O(8) quantum rotors on the square lattice with diagonals

Each site of the infinite square lattice with diagonals (both diagonals of every square are bonds) has a unit vector n with 8 components, whose squared angular momentum L² has levels l(l + 6). A site has 4 side bonds and 4 diagonal bonds.
H = ½ Σ L_i² − 4 Σ_side n_i·n_j − 2 Σ_diagonal n_i·n_j.
Bound the ground-state energy per site, e.

Bounds are rounded outwards (lower ones down, upper ones up). Gaps come from the printed bounds.

Write the coupling as −12n·γn, where the matrix γ has 1/6 on side bonds and 1/12 on diagonal bonds. Then −1 ≤ γ ≤ 1, and dropping L² gives e ≥ −12. Next give each bond the share |γ_ij| of its ends' kinetic energy. Its ground state is rotation invariant, and there it is |γ_ij| times the pendulum L² − 24 cos θ, with cos θ = n_i·n_j, which is tridiagonal on the zonal harmonics C_l, since cos θ C_l = ((l + 6)C_(l+1) + l C_(l−1))/(2l + 6). Its off-diagonal entries are negative, so putting any positive numbers in place of the C_l bounds it by the least ratio of a row's value to its C_l. Successive ratios C_l/C_(l−1) = 0.316, 0.241, 0.189, 0.154, 0.163, 1, 1, … give at least −7.584. The shares add up to ½ per site, so e ≥ −3.792.

Completing a square gives L_i² ≥ div F_i − F_i² for any tangent field F_i. For a matrix B = b(γ), let F_i be the part of (Bn)_i tangent to the sphere, and s = n_i·(Bn)_i. Then L_i² ≥ 7(B_ii − s) + s² − (Bn)_i², and s² − 7s ≥ −49/4. What is left of H is a quadratic form in unit vectors, which its extreme eigenvalue bounds, so
e ≥ (7/2) tr b − 49/8 − ½ max(b² + 24γ),
with the trace taken per site and the maximum over −1 ≤ γ ≤ 1. Closed walks, with steps u = 1/6 and v = 1/12, give tr γ² = 4u² + 4v² = 5/36, tr γ³ = 24u²v = 1/18, tr γ⁴ = 36u⁴ + 144u²v² + 36v⁴ = 11/192, tr γ⁵ = 480u⁴v + 720u²v³ = 55/1296 and tr γ⁶ = 400u⁶ + 4440u⁴v² + 3600u²v⁴ + 400v⁶ ≈ 0.0373, while tr γ = 0.
b = 4.8 − 2.5γ has tr b = 4.8 and b² + 24γ = 23.04 + 6.25γ² ≤ 29.29, so e ≥ −3.970.
b = 4.98 − 2.64γ − 1.35γ² has tr b = 4.7925 and b² + 24γ = 24.8004 − 2.2944γ − 6.4764γ² + 7.128γ³ + 1.8225γ⁴ ≤ 24.981, so e ≥ −1.842.
b = 4.97 − 2.48γ − 1.06γ² − 0.58γ³ has tr b ≈ 4.79056 and b² + 24γ = 24.7009 − 0.6512γ − 4.386γ² − 0.5076γ³ + 4.0004γ⁴ + 1.2296γ⁵ + 0.3364γ⁶ ≤ 24.726, so e ≥ −1.722.
The spherical model's b = √(24 − 24γ) has tr b ≥ 4.7633 by Gauss quadrature, so e ≥ −1.454, which is the spin-wave energy less 49/8.

From above, independent rotors with |ψ|² = exp(κ cos θ) have ⟨cos θ⟩ = m(κ) = I₄(κ)/I₃(κ) and energy (7/8)κm − 12m². At κ = 5.4, m = 0.5188 and e ≤ −0.778. Let |ψ|² be the distribution of the directions of Gaussian vectors, each component with covariance R = (24 + 0.16 − 24γ)^(−1/2), plus 0.021 in every entry. Their correlation ρ ≥ 0.250685 and 0.209648 across bonds gives ⟨n_i·n_j⟩ = (1225π/4096)ρ ₂F₁(½, ½; 5; ρ²) ≥ 0.236283 and 0.197414. The kinetic energy is ⅛ of the Fisher information under rotations, which forgetting the lengths can't raise. So it is at most 7(R_ii (R⁻¹)_ii − 1) ≤ 1.67486, and e ≤ 1.67486 − 8 × 0.236283 − 4 × 0.197414 ≤ −1.005.

The table collects the lower bounds, by the degree of b. Gaps to −1.005 are relative to the best trial state's |e|, 1.005.
method | e ≥ | gap | seconds
single bonds | −3.792 | 277% | –
degree 1 | −3.970 | 295% | 0.005
degree 2 | −1.842 | 83% | 0.008
degree 3 | −1.722 | 71% | 0.01
degree 5 | −1.531 | 52% | 0.02
degree 8 | −1.475 | 47% | 0.09
square root | −1.454 | 45% | 0.1
So −1.454 ≤ e ≤ −1.005. Second-order perturbation theory gives −(2 × 16 + 2 × 4)/56 ≈ −0.714, above a trial state. Spin waves give −12 + 7/2 × 4.763 ≈ 4.67, above a trial state.

With N components, the coupling scaled as N(N − 1), and the better lower bound's gap relative to the size of the upper bound:
N | factor | e ≥ (bonds) | e ≥ (square root) | e ≤ | state | gap
2 | 1/28 | −0.148 | −0.104 | −0.040 | product | 160%
3 | 3/28 | −0.428 | −0.227 | −0.104 | product | 118%
5 | 5/14 | −1.380 | −0.593 | −0.326 | Gaussian | 82%
9 | 9/7 | −4.87 | −1.83 | −1.31 | Gaussian | 40%
16 | 30/7 | −15.99 | −5.60 | −4.66 | Gaussian | 20%
32 | 124/7 | −65.64 | −21.96 | −20.03 | Gaussian | 9.6%